Closed-form bounds for 1,1′-binaphthyl in the Hubbard model

The molecule is C₂₀H₁₄, with the SMILES c1ccc2c(-c3cccc4ccccc34)cccc2c1. Its 20 carbons, numbered in that order, have one π orbital each, and the 23 bonds are 1–2–…–15, 16–17–18–19–20, 1–20, 4–19, 5–16, 6–15 and 10–15. The Hamiltonian is H = −t Σ hᵢⱼ + U Σ nᵢ↑nᵢ↓, where hᵢⱼ = Σσ (c†ᵢσ cⱼσ + h.c.) hops along a bond. Here t = 1 and U = 2.4, so energies are in units of t.

We bracket E₀, the lowest energy of this finite lattice model with 20 π electrons, from the bond graph and its spectrum. Working figures are rounded, while bounds come from interval arithmetic.

Bounds are rounded outwards (lower ones down, upper ones up), and working figures to the nearest. Gaps and percentages come from the printed bounds, and a percentage after “at least” is rounded down.

The graph is bipartite, with the 10 atoms 1, 3, 5, 7, 9, 11, 13, 15, 17 and 19 on one sublattice and 10 on the other, so by Lieb's theorem the ground state has spin 0. Its adjacency matrix A has no zero eigenvalues, and the eigenvalues are ±x, where y = x² solves y¹⁰ − 23y⁹ + 221y⁸ − … + 81 = 0. So x = 2.4679, 2.2440, 1.7597, 1.5801, 1.4478, 1.1799, 1 (twice), 0.7719 and 0.4433. Dropping the repulsion gives E₀ ≥ −2Σx ≥ −27.790.

Langer and Mattis's bound splits H − 12 by spin, into two copies of Tσ + 0.6Σsᵢ(nᵢσ − ½), where Tσ is one spin's hopping and sᵢ = 2nᵢ,−σ − 1 = ±1 is conserved. With s the diagonal matrix of those signs, each is at least −½tr√(A² + 0.36 − 0.6(As + sA)). Changing sign on one sublattice reverses only the last term, so by concavity it can be dropped:
E₀ ≥ 12 − tr√(A² + 0.36) ≈ 12 − 2(2.5398 + 2.3228 + 1.8592 + 1.6902 + 1.5672 + 1.3237 + 2×1.1662 + 0.9777 + 0.7460) = −18.7180, and the certified bound is E₀ ≥ −18.718.

Counting closed walks avoids the eigenvalues. From tr A² = 46, Jensen's inequality gives E₀ ≥ 12 − 20√(23/10 + 0.36) ≥ −20.620. The graph has 23 bonds, 32 two-bond paths, 46 three-bond paths, six three-armed stars and four 6-cycles, so tr A⁴ = 2×23 + 4×32 = 174 and tr A⁶ = 2×23 + 12×32 + 6×46 + 12×6 + 12×4 = 826. The Gauss rule with these moments of y = x² has nodes at the roots of 341y² − 2129y + 1930, 1.1005 and 5.1429, with weights 14.0654 and 5.9346. It can only overestimate √(y + 0.36), whose fourth derivative is negative, so E₀ ≥ −18.920, which recovers 89% of the 1.902 that Jensen lost.

For upper bounds, let the two spins fill the negative levels of −A with opposite staggered potentials ±Δ. At Δ = 0.3, with ω = √(x² + Δ²), each eigenvalue ±x contributes −x²/ω to the hopping energy and Δ/ω to the total staggered moment.

x | eigenvalues | ω | x²/ω | Δ/ω
2.4679 | 2 | 2.4861 | 2.4498 | 0.1207
2.2440 | 2 | 2.2640 | 2.2242 | 0.1325
1.7597 | 2 | 1.7851 | 1.7347 | 0.1681
1.5801 | 2 | 1.6083 | 1.5524 | 0.1865
1.4478 | 2 | 1.4786 | 1.4176 | 0.2029
1.1799 | 2 | 1.2174 | 1.1436 | 0.2464
1.0000 | 4 | 1.0440 | 0.9579 | 0.2874
0.7719 | 2 | 0.8281 | 0.7195 | 0.3623
0.4433 | 2 | 0.5353 | 0.3671 | 0.5604

The hopping energy is −27.0494, and the moment per atom is m = 0.25546. Each atom's double occupancy is (1 − mᵢ²)/4, and uneven moments only lower the total, so this spin-density wave's repulsion is at most 12(1 − m²) ≈ 11.2169, and E₀ ≤ −15.832. A self-consistent unrestricted determinant reaches −15.851, with |n↑ − n↓| = 0.37 (9, 18), 0.35 (7, 16), 0.34 (11, 20), 0.33 (3, 14), 0.31 (8, 17), 0.30 (1, 2, 12, 13), 0.29 (5, 6), 0.23 (4, 15) and 0.22 (10, 19) on the atoms in brackets.

The free determinant Φ can also be mixed with Σ(nᵢ↑ − ½)(nᵢ↓ − ½)Φ. Φ's bond orders pᵢⱼ = (sign A)ᵢⱼ are 0.607 (1–2), 0.722 (1–20), 0.717 (2–3), 0.570 (3–4), 0.507 (4–5), 0.523 (4–19), 0.404 (5–6), 0.660 (5–16), 0.621 (7–8), 0.712 (8–9), 0.550 (9–10) and 0.555 (10–11) up to symmetry. Before rounding, they have Σp⁴ = 3.522 over all pairs and Σp³ = 5.374 over bonds. By Wick's theorem the new state has norm² v = (20 + 2×3.522)/16 = 1.690, and lies (27.789 + 2×5.374)/(4v) = 5.701 above Φ. This two-state mixture has about −15.789 + 2.8505 − √(2.8505² + 5.76v), and gives E₀ ≤ −17.164.

With the two-state mixture, −18.718 ≤ E₀ ≤ −17.164, a gap of 9.1% of that state's binding energy from separate atoms. A matrix-product state of bond dimension 200 reaches −17.657, so at least 31% of that gap is on the upper side. Redoing the closed-form constructions at other U, with Δ retuned (to 0, the free determinant, for U ≤ 2), gives:

U | E₀ ≥ | ≤ spin-density wave | ≤ two-state mixture | gap to the best of these
0.5 | −25.431 | −25.289 | −25.362 | 0.27%
1 | −23.346 | −22.789 | −23.071 | 1.2%
2 | −19.882 | −17.789 | −18.796 | 5.8%
4 | −15.011 | −10.606 | −10.869 | 38%
8 | −9.702 | −5.623 | 4.277 | 73%
16 | −5.453 | −2.858 | 34.066 | 91%